Ising model on the lattice of corner-sharing octahedra, with J₁, J₂, J₂′ and J₄

The infinite lattice of corner-sharing octahedra consists of the integer points (x, y, z) with exactly one odd coordinate, with metric R² = x² + y² + z². Each site has a spin σ = ±1, and H = Σ J σᵢσⱼ, counting each pair once, with couplings labelled by symmetry class.

class | R² | example | pairs per site
1 | 2 | (1,0,0) to (0,1,0) | 4
2 | 4 | (0,1,0) to (2,1,0), ends share 2 class-1 neighbours | 2
2′ | 4 | (−1,0,0) to (1,0,0), ends share 4 class-1 neighbours | 1
4 | 8 | (−1,0,0) to (1,2,0), a site at its midpoint | 4

Bound the ground-state energy per site, E₀, for (J₁, J₂, J₂′, J₄) = (−5, 3, 4, 1), (8, 3, 1, −1), (−2, 1, 1, 2), (6, 2, 3, 1) and (12, 3, 8, 1).

With spatial averages C = ⟨σᵢσⱼ⟩, the energy per site is E = 4J₁C₁ + 2J₂C₂ + J₂′C₂′ + 4J₄C₄. An inequality that holds in every state of a small cluster can be averaged over all the cluster's symmetry images. That makes it a linear constraint on these moments in any configuration, periodic or not. Below, a, b, c, … are the values on a cluster's sites, in order, and brackets give the classes of their pairs. Each step adds a constraint that the last optimum violates, and minimizes E again. The steps were picked from a wider search, with the final certificate known.

For (−5, 3, 4, 1), E = −20C₁ + 6C₂ + 4C₂′ + 4C₄. Term by term, E ≥ −34 at the moments (C₁, C₂, C₂′, C₄) = (1, −1, −1, −1).
On the right triangle a (1,0,0), b (0,1,0), c (2,1,0) [ab, ac in class 1; bc in 2], ⟨(b+c−a)²⟩ = 3 − 4C₁ + 2C₂ ≥ 1, as the sum is odd, so L₁ = 1 − 2C₁ + C₂ ≥ 0. It was −2 at the last optimum; now linear programming gives E ≥ −22 at (1, 1, −1, −1).
On the straight row a (0,−1,0), b (1,0,0), c (2,1,0) [ab, bc in 1; ac in 4], (a−b+c)² ≥ 1 gives L₂ = 1 − 2C₁ + C₄ ≥ 0. It was −2; now E ≥ −14 at (1, 1, −1, 1).
On (−1,0,0), (1,0,0), (0,1,0) [ac, bc in 1; ab in 2′], (a+b−c)² ≥ 1 gives L₃ = 1 − 2C₁ + C₂′ ≥ 0. It was −2, but (0, −1, −1, −1) still reaches −14.
On (−1,0,0), (1,0,0), (1,2,0) [bc in 2; ab in 2′; ac in 4], (a+b+c)² ≥ 1 gives L₄ = 1 + C₂ + C₂′ + C₄ ≥ 0. It was −2; now E ≥ −34/3 at (1/3, −1/3, −1/3, −1/3).
On the centred square a (0,−1,0), b (2,−1,0), c (1,0,0), d (0,1,0), e (2,1,0) [ac, bc, cd, ce in 1; ab, de in 2; ad, be in 2′; ae, bd in 4], ⟨(a+b−c+d+e)²⟩ = 5 − 8C₁ + 4C₂ + 4C₂′ + 4C₄ ≥ 1, so L₅ = 1 − 2C₁ + C₂ + C₂′ + C₄ ≥ 0. It was −2/3; now E ≥ −10 at (1/2, 0, 0, 0).
The certificate is E + 10 = 4L₁ + 2L₂ + 2L₃ + 2L₅, in which no term is negative. From above, a search of periodic cells suggests σ = −1 only where x + y − z ≡ 1, 3 mod 8 (12-site cell). Per cell 12 of 48, 12 of 24, 6 of 12 and 24 of 48 pairs are antiparallel, which matches the optimum, so E₀ = −10.
Relative to the ordering energy (a uniformly random configuration’s energy minus this one’s), 10, the gap went 240%, 120%, 40%, 40%, 13%, 0, and dropping one constraint reopens it to 80% (L₁), 40% (L₂), 40% (L₃) or 13% (L₅). For general couplings the multipliers are (2J₂ − 2J₁ − J₂′ − 4J₄)/2 on L₁, (4J₄ − 2J₁ − 2J₂ − J₂′)/2 on L₂, (J₂′ − 2J₁ − 2J₂ − 4J₄)/2 on L₃ and (2J₁ + 2J₂ + J₂′ + 4J₄)/2 on L₅. Varying J₄ alone, the proof holds for 0 ≤ J₄ ≤ 2. Below 0 the structure is beaten by σ = +1 everywhere, with moments (1, 1, 1, 1). Above 2 it is beaten by σ = −1 only at (1,0,0), (3,0,0), (0,1,0), (0,3,0), (0,0,1), (0,0,3), with periods (2,2,2), (2,−2,2), (−2,2,2) (12-site cell), with moments (0, −1, 1, −1).

For (8, 3, 1, −1), E = 32C₁ + 6C₂ + C₂′ − 4C₄. With L₁ to L₅, E ≥ −43 at (−1, −1, −1, 1).
On (1,0,0), (0,1,0), (0,0,1) [all pairs in class 1], (a+b+c)² ≥ 1 gives L₆ = 1 + 3C₁ ≥ 0. It was −2; now E ≥ −65/3 at (−1/3, −1, −1, 1).
On the sites of L₁, (a+b+c)² ≥ 1 gives L₇ = 1 + 2C₁ + C₂ ≥ 0. It was −2/3; now E ≥ −53/3 at (−1/3, −1/3, −1, 1).
On the sites of L₃, (a+b+c)² ≥ 1 gives L₈ = 1 + 2C₁ + C₂′ ≥ 0. It was −2/3; now E ≥ −17 at (−1/3, −1/3, −1/3, 1).
On a (0,−1,0), b (−1,0,0), c (1,0,0), d (0,1,0), e (0,0,1) [ab, ac, ae, bd, be, cd, ce, de in 1; ad, bc in 2′], ⟨(a+b+c+d+e)²⟩ = 5 + 16C₁ + 4C₂′ ≥ 1, so L₉ = 1 + 4C₁ + C₂′ ≥ 0. It was −2/3; now E ≥ −49/3 at (−1/3, −1/3, 1/3, 1).
On the sites of L₄, (b+c−a)² ≥ 1 gives L₁₀ = 1 + C₂ − C₂′ − C₄ ≥ 0. It was −2/3; now E ≥ −41/3 at (−1/3, −1/3, 1/3, 1/3).
The certificate is E + 41/3 = (8/3)L₆ + 2L₇ + 5L₉ + 4L₁₀. Take σ = −1 only at (0,1,0), (1,2,0), (0,0,1), (1,2,2), (0,3,2), (0,0,3), with periods (2,0,2), (2,0,−2), (0,4,0) (12-site cell). Per cell 32 of 48, 16 of 24, 4 of 12 and 16 of 48 pairs are antiparallel, which matches the optimum, so E₀ = −41/3.
Relative to the ordering energy, 41/3, the gap went 215%, 59%, 29%, 24%, 20%, 0, and dropping one constraint reopens it to 9.8% (L₆), 9.8% (L₇), 24% (L₉) or 20% (L₁₀). The simpler choice of σ = −1 only at (1,0,0), (0,0,1), (1,0,2), with periods (2,2,0), (2,0,2), (0,2,2) (6-site cell) has moments (−1/3, 1/3, 1/3, 1), so the certificate's nonzero term is L₇ = 2/3, and it lies 2·(2/3) = 4/3 above the lower bound.

For (−2, 1, 1, 2), E = −8C₁ + 2C₂ + C₂′ + 8C₄. With L₁ to L₁₀, E ≥ −9 at (0, −1, 1, −1).
The certificate is E + 9 = 2L₂ + 2L₅ + (1 − C₂′) + 4(1 + C₄). Take σ = −1 only at (1,0,0), (3,0,0), (0,1,0), (0,3,0), (0,0,1), (0,0,3), with periods (2,2,2), (2,−2,2), (−2,2,2) (12-site cell). Per cell 24 of 48, 24 of 24, 0 of 12 and 48 of 48 pairs are antiparallel, which matches the optimum, so E₀ = −9.
Relative to the ordering energy, 9, dropping one constraint reopens the gap to 44% (L₂). Dropping just L₅ costs nothing. As C₁ = −(1/2)L₂ + (1/2)(1 + C₄), any configuration within ε of E₀ has −(1/4)ε ≤ C₁ ≤ (1/8)ε.

For (6, 2, 3, 1), E = 24C₁ + 4C₂ + 3C₂′ + 4C₄. With L₁ to L₁₀, E ≥ −37/3 at (−1/3, −1/3, 1/3, −1).
On the sites of L₂, (a+b+c)² ≥ 1 gives L₁₁ = 1 + 2C₁ + C₄ ≥ 0. It was −2/3; now E ≥ −10 at (−1/4, −1/2, 0, −1/2).
On the sites of L₅, ⟨(a+b+c+d+e)²⟩ = 5 + 8C₁ + 4C₂ + 4C₂′ + 4C₄ ≥ 1, so L₁₂ = 1 + 2C₁ + C₂ + C₂′ + C₄ ≥ 0. It was −1/2; now E ≥ −29/3 at (−1/3, −1/3, 1/3, −1/3).
On a (0,0,−1), b (2,0,−1), c (0,−1,0), d (2,−1,0), e (1,0,0), f (0,1,0), g (2,1,0), k (1,2,0), l (0,0,1), m (2,0,1), add these lines, whose means follow the arrows:
  3(ce + de) + 2(ae + be + ef + eg + el + em + fk + gk) + ac + bd + cl + dm → 26C₁
  2fg + ab + cd + lm → 5C₂
  al + bm + cf + dg → 4C₂′
  am + bl + cg + df → 4C₄
  ad + bc + cm + dl − (ak + bk + kl + km) → 0, in a further class 3, with R² = 6
Over 2¹⁰ states the least sum is −9, so L₁₃ = 9 + 26C₁ + 5C₂ + 4C₂′ + 4C₄ ≥ 0. It was −4/3; now E ≥ −26/3 at (−1/3, −1/3, 2/3, −1/3).
The certificate is E + 26/3 = (2/3)L₆ + (1/4)L₇ + L₁₁ + (3/4)L₁₃. Take σ = −1 only at (1,0,−2), (0,1,−2), (0,1,0), (1,2,0), (0,3,0), (0,0,1), (2,0,1), (2,1,2), (1,2,2), (0,0,3), (0,2,3), (1,0,4), with periods (4,0,0), (0,4,0), (2,2,4) (24-site cell). Per cell 64 of 96, 32 of 48, 4 of 24 and 64 of 96 pairs are antiparallel, which matches the optimum, so E₀ = −26/3.
Relative to the ordering energy, 26/3, the gap went 42%, 15%, 12%, 0, and dropping one constraint reopens it to 3.8% (L₆), 0.43% (L₇), 6.9% (L₁₁) or 12% (L₁₃). For general couplings the multipliers are (4J₁ − 4J₂ − 2J₂′ − 8J₄)/3 on L₆, (8J₂ − 5J₂′)/4 on L₇, 4J₄ − J₂′ on L₁₁ and J₂′/4 on L₁₃. Varying J₂′ alone, the proof holds for 0 ≤ J₂′ ≤ 16/5. Below 0 the structure is beaten by σ = −1 only at (0,1,0), (1,2,0), (0,3,0), (0,0,1), (1,2,2), (0,0,3), with periods (2,0,2), (2,0,−2), (0,4,0) (12-site cell), with moments (−1/3, −1/3, 1, −1/3).

For (12, 3, 8, 1), E = 48C₁ + 6C₂ + 8C₂′ + 4C₄. With L₁ to L₁₃, E ≥ −46/3 at (−1/3, −1/3, 1/3, 0).
The certificate is E + 46/3 = (4/3)L₆ + L₇ + 4L₉ + L₁₃. Take σ = −1 only at (0,−1,−2), (−1,0,−2), (1,0,−2), (2,1,−2), (2,3,−2), (0,−2,−1), (−2,0,−1), (0,2,−1), (2,2,−1), (−1,−2,0), (−2,−1,0), (2,−1,0), (1,0,0), (3,0,0), (−2,1,0), (0,1,0), (3,2,0), (5,2,0), (0,3,0), (4,3,0), (1,4,0), (2,5,0), (0,−2,1), (0,0,1), (4,0,1), (−2,2,1), (2,2,1), (2,4,1), (1,−2,2), (3,−2,2), (2,−1,2), (−1,0,2), (5,0,2), (2,1,2), (4,1,2), (−1,2,2), (1,2,2), (0,3,2), (0,5,2), (0,0,3), (2,0,3), (−2,2,3), (0,4,3), (3,0,4), (0,1,4), (1,2,4), (2,0,5), (0,2,5), with periods (4,4,4), (4,−4,4), (−4,4,4) (96-site cell). Per cell 240 of 384, 144 of 192, 48 of 96 and 192 of 384 pairs are antiparallel, and the moments are (−1/4, −1/2, 0, 0), so −46/3 ≤ E₀ ≤ −15. The gap, (4/3)·(1/4) = 1/3, comes from L₆ = 1/4. The search did not close it.
Relative to the ordering energy, 15, the gap is 2.2%, and dropping one constraint widens it to 6.7% (L₆), 3.2% (L₇), 20% (L₉) or 11% (L₁₃). The simpler choice of σ = −1 only at (1,0,−2), (0,1,−2), (0,1,0), (1,2,0), (0,3,0), (0,0,1), (2,0,1), (2,1,2), (1,2,2), (0,0,3), (0,2,3), (1,0,4), with periods (4,0,0), (0,4,0), (2,2,4) (24-site cell) has moments (−1/3, −1/3, 2/3, −1/3), so the certificate's nonzero term is L₉ = 1/3, and it lies 4·(1/3) = 4/3 above the lower bound.

The searches whose results were kept took 1 s.